Casimir bounds for spins 1 on a polyhedron of 2 triangles and 7 quadrilaterals

All 10 sites have spin s = 1. H = Σ J Sᵢ·Sⱼ over 17 bonds:
J = 2 on 1–2, 2–7, 4–5, 5–9
J = 1 on 1–4, 1–6, 2–3, 3–4, 3–9, 3–10, 5–6, 6–7, 6–8, 7–8, 7–10, 8–9, 9–10
Bound E₀, the lowest of its 59,049 energies, by splitting H into solvable pieces.

Bounds are rounded outwards (lower ones down, upper ones up). Gaps, the slack and its shares come from the printed numbers.

If H is a sum of pieces, E₀ is at least the sum of their lowest eigenvalues. S(A) sums the spins on the sites A, so S(A)² = Σ s(s+1) + 2Σ Sᵢ·Sⱼ. Two such spins of sizes a and b, coupled to c (written a ⊗ b → c), have S(A)·S(B) = [c(c+1) − a(a+1) − b(b+1)]/2. Images are under (1 4)(2 5)(3 6)(7 9)(8 10).

Minimizing each bond, E₀ ≥ −4×2×1×(1 + 1) − 13×1×(1 + 1) = −42. That would need S₃·S(2,4,9,10) = −4×2 = −8, below its minimum −5.

A star is a site with some of its neighbours. A linear program shares the couplings among stars:
  0.5 S₇·S(2,6,8,10) ≥ −0.5×1×(4 + 1) = −2.5; likewise S₉·S(3,5,8,10)
  0.5 S₁·S(2,4,6) ≥ −0.5×1×(3 + 1) = −2; likewise S₄·S(1,3,5)
  S₂·S(1,3,7) ≥ −1×(3 + 1) = −4; likewise S₅·S(4,6,9)
  0.5 S₃·S(4,9,10) ≥ −0.5×1×(3 + 1) = −2; likewise S₆·S(1,7,8)
  0.5 S₈·S(6,7,9) ≥ −0.5×1×(3 + 1) = −2; likewise S₁₀·S(3,7,9)
  0.5 S₂·S(1,7) ≥ −0.5×1×(2 + 1) = −1.5; likewise S₅·S(4,9)
Pairs in several pieces get their full J: 1 + 2×0.5 = 2 on 1–2, 2–7; 2×0.5 = 1 on 1–4, 1–6, 3–9, 3–10, 7–8, 7–10 (and pairs equivalent by symmetry). So E₀ ≥ −2×2.5 − 2×2 − 2×4 − 2×2 − 2×2 − 2×1.5 = −28. No weights do better: ⟨Sᵢ·Sⱼ⟩ = −1.5 on 1–2, 1–6, 2–7, 3–4, 3–10, 4–5, 5–9, 6–8, 7–8, 9–10; −1 on 1–4, 2–3, 3–9, 5–6, 6–7, 7–10, 8–9 obeys all such inequalities at this energy. But it makes S(3,9,10)² = 6 + 2×(−1 − 2×1.5) = −2, below its minimum 0.

Adding triangles:
  0.5 S₁·S(2,4,6) ≥ −0.5×1×(3 + 1) = −2; likewise S₄·S(1,3,5)
  S₂·S(1,3,7) ≥ −1×(3 + 1) = −4; likewise S₅·S(4,6,9)
  0.5 S₁·S(2,6) ≥ −0.5×1×(2 + 1) = −1.5; likewise S₄·S(3,5)
  0.5 S(3,9,10)² ≥ 0; likewise S(6,7,8)²
  S₇·S(2,10) ≥ −1×(2 + 1) = −3; likewise S₉·S(5,8)
Pairs in several pieces get their full J: 1 + 2×0.5 = 2 on 1–2; 2×0.5 = 1 on 1–4, 1–6; 2×1 = 2 on 2–7 (and pairs equivalent by symmetry). Subtract the squares' s(s+1) terms, 3×2 = 6. So E₀ ≥ −2×2 − 2×4 − 2×1.5 − 2×3 − 6 = −27. Bicliques such as S(1,3)·S(2,4) gain nothing.

S(A)², S(B)² and S(A)·S(B) commute, so mixed pieces are solvable too, bonded or not:
  S₇·S(2,6,8,10) + (1/6) S(2,6,8,10)² is least at 1 ⊗ 3 → 2: (−4) + (1/6)×12 = −2 [2 images]
  (1/2) S₁·S(2,4,6) ≥ −(1/2)×1×(3 + 1) = −2; likewise S₄·S(1,3,5)
  S₂·S(1,3,7) ≥ −1×(3 + 1) = −4; likewise S₅·S(4,6,9)
  −(1/3) S(2,10)·S(6,8) − (1/6) S(2,10)² + (1/3) S(6,8)² is least at 2 ⊗ 1 → 3: −(1/3)×2 − (1/6)×6 + (1/3)×2 = −1 [2 images]
  (1/2) S₁·S(2,6) ≥ −(1/2)×1×(2 + 1) = −3/2; likewise S₄·S(3,5)
Pairs in several pieces get their full J: 1 + 2×1/2 = 2 on 1–2; 2×1/2 = 1 on 1–4, 1–6; 1/3 − 1/3 = 0 on 2–6, 2–8, 2–10, 3–8; 2×1 = 2 on 2–7; 2/3 + 1/3 = 1 on 3–10; 2×1/3 − 2×1/3 = 0 on 8–10 (and pairs equivalent by symmetry). Subtract the squares' s(s+1) terms, 2×2 = 4. So E₀ ≥ −2×2 − 2×2 − 2×4 − 2×1 − 2×3/2 − 4 = −25.

Any state's mean energy bounds E₀ from above. A collinear state with 2, 4, 6, 9, 10 down frustrates 7–8, 9–10 and gives −4×2 − 11×1 + 2×1 = −17. In a coupled state Sᵢ acts as gᵢS(A) (projection theorem), with g = 1 at first. Joining A to B adds the energy K times the product S(A)·S(B), where K = Σ J gᵢgⱼ over the bonds between them:
  Align S(1,3) to 2: g = 1/2.
  Align S(2,10) to 2: g = 1/2.
  Align S(6,9) to 2: g = 1/2.
  S(6,9) with S₈, 2 ⊗ 1 → 1: product (2 − 6 − 2)/2 = −3, K = 2×1×(1/2) = 1, energy −3; g scales by (6 − 3)/2 = 3/2 and −1/2.
  S₄ with S(6,8,9), 1 ⊗ 1 → 2: product (6 − 2 − 2)/2 = 1, K = 0, energy 0; g scales by 1/2 and 1/2.
  S(4,6,8,9) with S₅, 2 ⊗ 1 → 1: product (2 − 6 − 2)/2 = −3, K = 2×(1/2) + 1×(3/8) + 2×(3/8) = 2.125, energy −6.375; g scales by (6 − 3)/2 = 3/2 and −1/2.
  S(2,10) with S₇, 2 ⊗ 1 → 1: product (2 − 6 − 2)/2 = −3, K = 2×(1/2) + 1×(1/2) = 1.5, energy −4.5; g scales by (6 − 3)/2 = 3/2 and −1/2.
  S(2,7,10) with S(4,5,6,8,9), 1 ⊗ 1 → 2: product (6 − 2 − 2)/2 = 1, K = 1×(−1/2)×(9/16) + 1×(−1/2)×(−3/8) + 1×(9/16)×(3/4) = 21/64, energy 21/64; g scales by 1/2 and 1/2.
  S(1,3) with S(2,4…10), 2 ⊗ 2 → 0: product (0 − 6 − 6)/2 = −6, K = 2×(3/8)×(1/2) + 4×1×(3/8)×(1/2) + 2×1×(9/32)×(1/2) = 45/32, energy −8.4375.
So E₀ ≤ −3 − 6.375 − 4.5 + 21/64 − 8.4375 = −1407/64, with S = 0.

method | certified E₀ | relative gap to −23.156
17 bonds | ≥ −42.000 | 81%
+ 68 stars | ≥ −28.000 | 21%
+ 2 triangles | ≥ −27.000 | 17%
+ 7 bicliques | ≥ −27.000 | 17%
10 pieces as above | ≥ −25.000 | 8.0%
best mixed pieces found (0.8 s) | ≥ −24.493 | 5.8%
SDP, ⟨O†O⟩ ≥ 0 for O linear in the spins (25 moments, <0.1 s) | ≥ −34.674 | 50%
SDP, O quadratic (560 moments, 0.4 s) | ≥ −23.521 | 1.6%
collinear | ≤ −17.000 | 27%
coupled | ≤ −21.984 | 5.1%
matrix-product state (51 multiplets kept, S = 0, 0.7 s) | ≤ −23.156 | 0

Uncertified ⟨Sᵢ·Sⱼ⟩, averaged over images, in the matrix-product state (coupled state in brackets): −1.400 (−1.313) on 1–2, −1.110 (−1.125) on 1–4, −1.137 (−0.984) on 1–6, −1.090 (−1.125) on 2–3, −1.319 (−1.313) on 2–7, −0.727 (−0.563) on 3–9, −1.299 (−1.313) on 3–10, 0.154 (0.305) on 7–8, −1.485 (−1.500) on 7–10. The last split's slack, −23.156 + 25 = 1.844, divides among its pieces by how far their means in that state (from unrounded correlations) exceed their minima:
piece | mean | minimum | share with images
−(1/3) S(2,10)·S(6,8) − (1/6) S(2,10)² + (1/3) S(6,8)² | −0.762 | −1 | 26%
0.5 S₁·S(2,6) | −1.27 | −1.5 | 25%
S₂·S(1,3,7) | −3.81 | −4 | 21%
0.5 S₁·S(2,4,6) | −1.823 | −2 | 19%
S₇·S(2,6,8,10) + (1/6) S(2,6,8,10)² | −1.915 | −2 | 9%